Contact forces on a line: energy bounds for AAABBB with masses 6 : 1

Particles on a continuous line, at zero total momentum, have H = Σpᵢ²/2mᵢ − Σgᵢⱼ δ(xᵢ − xⱼ), with ħ = 1, masses m_A = 6 and m_B = 1, and couplings g_AA = −1, g_AB = 4 and g_BB = 0. Like particles are bosons. Bound the bottom E of the spectrum of AAABBB, and test its stability.

Bounds given as decimals are rounded outwards (lower ones down, upper ones up), and decimal values of ε down. Percentages come from the printed numbers.

Pairs. If the kinetic energy is shared out as Σaᵢⱼpᵢⱼ², with pᵢⱼ conjugate to xᵢ − xⱼ, each attractive pair contributes at least −g²/4a. With μ the reduced mass, the naive a = 1/(10μ) drops the pairs' overall motion, and Hall and Post's a = (mᵢ + mⱼ)/(2μΣm) does not. Their optimized version also mixes spectators' momenta into each pᵢⱼ (particles are numbered alphabetically). Percentages are gaps to the best upper bound, relative to its size.
The attractive pairs AB get a = 7/60 and E ≥ 9 × (−240/7) = −2160/7 (254%), or a = 7/36 and E ≥ 9 × (−144/7) = −1296/7 (112%). With p₁₄ = (p₁ − p₄)/2 + (21/113)(p₂ + p₃) + (61/226)(p₅ + p₆), the shares can be a = 0.28099, rounded down, and E ≥ −128.12 (47%).

Orderings. Cut space into the orderings of the particles, and split each contact's g into shares y and y′ for the two orderings that meet there. In one ordering, give the particles numbers u that step up by y from left to right. Completing the squares |∂ᵢΨ + 2mᵢuᵢΨ|², with Σmu shifted to 0, absorbs those shares and leaves the energy ε = −2[Σmu² − (Σmu)²/Σm], so E ≥ min ε. One choice is y = g/2. Another is Barta's, 2mᵢuᵢ = −∂ᵢ ln ψ for ψ = exp(−Σκᵢⱼ|xᵢ − xⱼ|) with κ = μg, and then ε is ψ's local energy. Mirror images are counted together.
Here κ = −3 (AA), 24/7 (AB) and 0 (BB).
ordering | ε for y = g/2 | 2mu from ψ | its ε
AAABBB | −123/7 | −30/7, −72/7, −114/7, 72/7, 72/7, 72/7 | −1338/7
AABABB | −3925/21 | −30/7, −72/7, 24/7, −66/7, 72/7, 72/7 | −906/7
AABBAB | −3205/21 | −30/7, −72/7, 24/7, 24/7, −18/7, 72/7 | −3702/49
AABBBA | −807/7 | −30/7, −72/7, 24/7, 24/7, 24/7, 30/7 | −1446/49
ABAABB | −3100/21 | −30/7, −24/7, −24/7, −66/7, 72/7, 72/7 | −5958/49
ABABAB | −3280/7 | −30/7, −24/7, −24/7, 24/7, −18/7, 72/7 | −474/7
ABABBA | −8560/21 | −30/7, −24/7, −24/7, 24/7, 24/7, 30/7 | −1062/49
ABBAAB | −2785/21 | −30/7, −24/7, −24/7, 24/7, −18/7, 72/7 | −474/7
BAAABB | −135/7 | −72/7, 18/7, −24/7, −66/7, 72/7, 72/7 | −8214/49
BAABAB | −3625/21 | −72/7, 18/7, −24/7, 24/7, −18/7, 72/7 | −5574/49
Halving is limited by ABABAB, where u = (0, 2, 4, 6, 8, 10) and E ≥ −2[620 − 90²/21] = −3280/7 (438%). Barta's choice is limited by AAABBB, and gives E ≥ −1338/7 (119%).

Best shares. Maximizing min ε, with y + y′ ≥ g at each contact, is a convex problem, whose solution is rounded here. The last column compares its multipliers with the orderings' probabilities in the best one-term trial state, each rounded so that they add up to 1.
ordering | y | ε | probability
AAABBB | −0.5, −0.5, 4.68, 0, 0 | −95.86 | 0.089 / 0.050
AABABB | −0.5, 2.14, −0.68, 3.94, 0 | −96.28 | 0.094 / 0.075
AABBAB | −0.5, 2.52, 0, 0.06, 3.35 | −96.01 | 0.069 / 0.084
AABBBA | −0.5, 2.82, 0, 0, 0.65 | −95.97 | 0.027 / 0.057
ABAABB | −0.25, 1.86, −0.5, 4.35, 0 | −95.89 | 0.113 / 0.103
ABABAB | −0.12, 1.48, 1.6, −0.35, 3.63 | −96.29 | 0.086 / 0.115
ABABBA | 0.06, 1.18, 2, 0, 0.37 | −95.87 | 0.035 / 0.078
ABBAAB | 0.28, 0, 2.4, −0.5, 3.94 | −96.11 | 0.081 / 0.115
BAAABB | 4.25, −0.5, −0.5, 4.49, 0 | −96.11 | 0.221 / 0.152
BAABAB | 4.12, −0.5, 2, −0.49, 3.72 | −95.90 | 0.185 / 0.171
So E ≥ −96.29, and with six decimals in y, E ≥ −96.03 (10%, 0.1 s).

Upper bounds. The state exp(−Σ c × gap between neighbours) is continuous if each rate c depends only on the two groups that the gap separates, and an ordering then has weight Π1/c, as does its mirror image.
Barta's ψ has c = 30/7 (A|AABBB), 72/7 (B|AAABB), 102/7 (AA|ABBB), 54/7 (AB|AABB), 144/7 (BB|AAAB), 216/7 (AAA|BBB) and 78/7 (AAB|ABB), and the weighted mean of its ε gives E ≤ −57.09. Rates (13, 8.8, 22, 16, 18, 27, 18) give −84.91, and a sum of six such terms gives −87.17 (3.4 s).

Result. The same method bounds the fragments, whose energies are the break-up thresholds. For the whole cluster, −96.03 ≤ E ≤ −87.17. The thresholds obey E(AAABB) ≥ −59.98, E(AABBB) ≥ −55.26, E(AABB) + E(AB) ≥ −42.23 and E(ABB) + E(AAB) ≥ −30.87, and the rest are no lower than the last, so AAABBB is stable by at least 27.